Sturmian bounds for H₈⁷⁺ as a piece of the honeycomb lattice

Nuclei 1–8, each of charge 1, are fixed in the xy plane at (0,2), (1,1), (3,1), (4,0), (6,0), (7,1), (9,1) and (10,2), with x in units of 0.3 and y in units of 0.3√3. An electron in ℝ³, at distances r₁, …, r₈ from them, has H = −½Δ − 1/r₁ − … − 1/r₈ in atomic units. We enclose its ground energy E.

Bounds are rounded outwards (lower ones down, upper ones up), and the ratios Mv/v up for E's lower bound and down for its upper one. Gaps and percentages of −E come from the printed bounds.

The point group C₂v makes the sites within {1,8}, {2,7}, {3,6} and {4,5} equivalent. The table gives the distances Rᵢⱼ, the potential of the other charges Zⱼ, and ⟨H⟩ (rounded up) in each nucleus's own 1s orbital. Distances, overlaps and matrices are shown rounded, but used unrounded.
site | to 1 | to 2 | to 3 | to 4 | to 5 | to 6 | to 7 | to 8 | Σ Zⱼ/Rᵢⱼ | 1s energy
1 | 0 | 0.6 | 1.04 | 1.59 | 2.08 | 2.16 | 2.75 | 3 | 4.90 | −4.23
2 | 0.6 | 0 | 0.6 | 1.04 | 1.59 | 1.8 | 2.4 | 2.75 | 6.26 | −4.78
3 | 1.04 | 0.6 | 0 | 0.6 | 1.04 | 1.2 | 1.8 | 2.16 | 7.11 | −5.28
4 | 1.59 | 1.04 | 0.6 | 0 | 0.6 | 1.04 | 1.59 | 2.08 | 7.00 | −5.24
Site 3 gives E ≤ −5.28, and merging all 8 units of charge gives E ≥ −32.

In the inner product of −½Δ + k²/2, k/rᵢ = Σₙ Pᵢₙ/n, where Pᵢₙ projects on the n² Sturmians of shell n about site i (hydrogen orbitals, all with exponent k). So H ≥ −k²/2 exactly when K = Σ ZᵢPᵢₙ/n is at most k (Birman–Schwinger). Past shell N, replacing 1/n by 1/(N+1) raises K and gives a lower bound on E, while replacing it by 0 gives an upper bound. As Σₙ Pᵢₙ = 1, either leaves a finite matrix.

For N = 1, K ≤ 4 + ½Σ ZᵢPᵢ₁, and that sum's nonzero eigenvalues are those of Mᵢⱼ = S(Rᵢⱼ)Zⱼ, with the overlap S(R) = (1+kR)e^(−kR). For a positive v, the top one lies between the least and greatest (Mv)ᵢ/vᵢ (Collatz–Wielandt). At k = 4.8, S(0.6) = 0.218, S(1.04) = 0.041, S(1.2) = 0.021, S(1.59) = 0.0042, S(1.8) = 0.0017, S(2.08) = 0.00051 and the rest are under 0.0005. Here are M, with its columns summed over equivalent sites, and a v:
M | 1,8 | 2,7 | 3,6 | 4,5 | v | Mv/v
1 | 1.000 | 0.218 | 0.041 | 0.005 | 1 | 1.264
2 | 0.218 | 1.000 | 0.220 | 0.045 | 1 | 1.483
3 | 0.041 | 0.220 | 1.021 | 0.259 | 1 | 1.541
4 | 0.005 | 0.045 | 0.259 | 1.218 | 1 | 1.527
So K ≤ 4 + 1.541/2 ≤ 4.8, and E ≥ −11.52.
For the upper bound, K ≥ Σ ZᵢPᵢ₁. At k = 2.55, S(0.6) = 0.548, S(1.04) = 0.258, S(1.2) = 0.190, S(1.59) = 0.088, S(1.8) = 0.057, S(2.08) = 0.031, S(2.16) = 0.026, S(2.4) = 0.016, S(2.75) = 0.0072 and S(3) = 0.0041. Here are M, with its columns summed over equivalent sites, and a v:
M | 1,8 | 2,7 | 3,6 | 4,5 | v | Mv/v
1 | 1.004 | 0.555 | 0.284 | 0.120 | 2 | 2.643
2 | 0.555 | 1.016 | 0.605 | 0.346 | 3 | 2.653
3 | 0.284 | 0.605 | 1.190 | 0.806 | 4 | 2.591
4 | 0.120 | 0.346 | 0.806 | 1.548 | 4 | 2.672
So K reaches 2.591 ≥ 2.55, and E ≤ −3.25125.

More shells, with k tuned, give these bounds in interval arithmetic. Only functions invariant under C₂v are needed, as the ground state is positive.
N | functions | tail 8/(N+1) | lower | upper | gap/(−E) | time
1 | 4 | 4 | −11.3 | −3.3 | 113% | 20 ms
2 | 16 | 8/3 | −8.10 | −4.95 | 45% | 10 ms
3 | 40 | 2 | −7.38 | −6.00 | 20% | 20 ms
4 | 80 | 8/5 | −7.17 | −6.58 | 8.4% | 20 ms
6 | 224 | 8/7 | −7.080 | −6.980 | 1.4% | 60 ms
8 | 480 | 8/9 | −7.067 | −7.035 | 0.45% | 0.2 s
12 | 1456 | 8/13 | −7.0604 | −7.0533 | 0.10% | 1.8 s
13 | 1820 | 4/7 | −7.0600 | −7.0544 | 0.079% | 2.9 s
From N = 8 to 13 the gap falls like N^−3.6. The upper bound passes site 3's −5.28 by N = 3. An uncertified Ritz calculation in 380 Gaussians gives −7.0579.

A cut only misprices the weight beyond it. Here, uncertified, are the N = 13 trial state's weights ⟨Pᵢₙ⟩ in percent, the Gaussians' ⟨1/rᵢ⟩ = −∂E/∂Zᵢ, and the same derivative of the N = 2 lower bound.
site | n=1 | 2 | 3 | 4 | 5 | 6 | n>6 | ⟨1/rᵢ⟩ | at N=2
1 | 2.0 | 8.9 | 20.3 | 26.7 | 21.6 | 10.8 | 9.7 | 0.655 | 1.11
2 | 9.7 | 21.5 | 28.2 | 21.8 | 10.6 | 4.1 | 4.1 | 0.929 | 1.35
3 | 31.1 | 34.2 | 22.7 | 7.6 | 2.6 | 0.8 | 1.0 | 1.41 | 1.73
4 | 36.7 | 40.3 | 15.9 | 4.8 | 1.2 | 0.4 | 0.7 | 1.53 | 1.86
So ⟨−½Δ⟩ ≈ −7.058 + 2×0.655 + 2×0.929 + 2×1.41 + 2×1.53 ≈ 2.0. Cutting only some sites from 8 shells to 2 drops the lower bound from −7.067 to −7.547 for {1,8} (6.8% of −E), −7.318 for {2,7} (3.6%), −7.141 for {3,6} (1.0%) and −7.114 for {4,5} (0.67%).

Taking one nucleus away, with the others fixed, releases its repulsion less the rise in E:
removed | N | new E | repulsion lost | net energy released
1 | 8 | [−6.462, −6.441] | [4.8992, 4.8993] | [4.280, 4.307]
2 | 8 | [−6.277, −6.251] | [6.2614, 6.2615] | [5.452, 5.485]
3 | 8 | [−5.924, −5.892] | [7.1089, 7.1090] | [5.940, 5.979]
4 | 8 | [−5.773, −5.740] | [6.9988, 6.9989] | [5.678, 5.718]
Losing nucleus 3 provably releases most among these.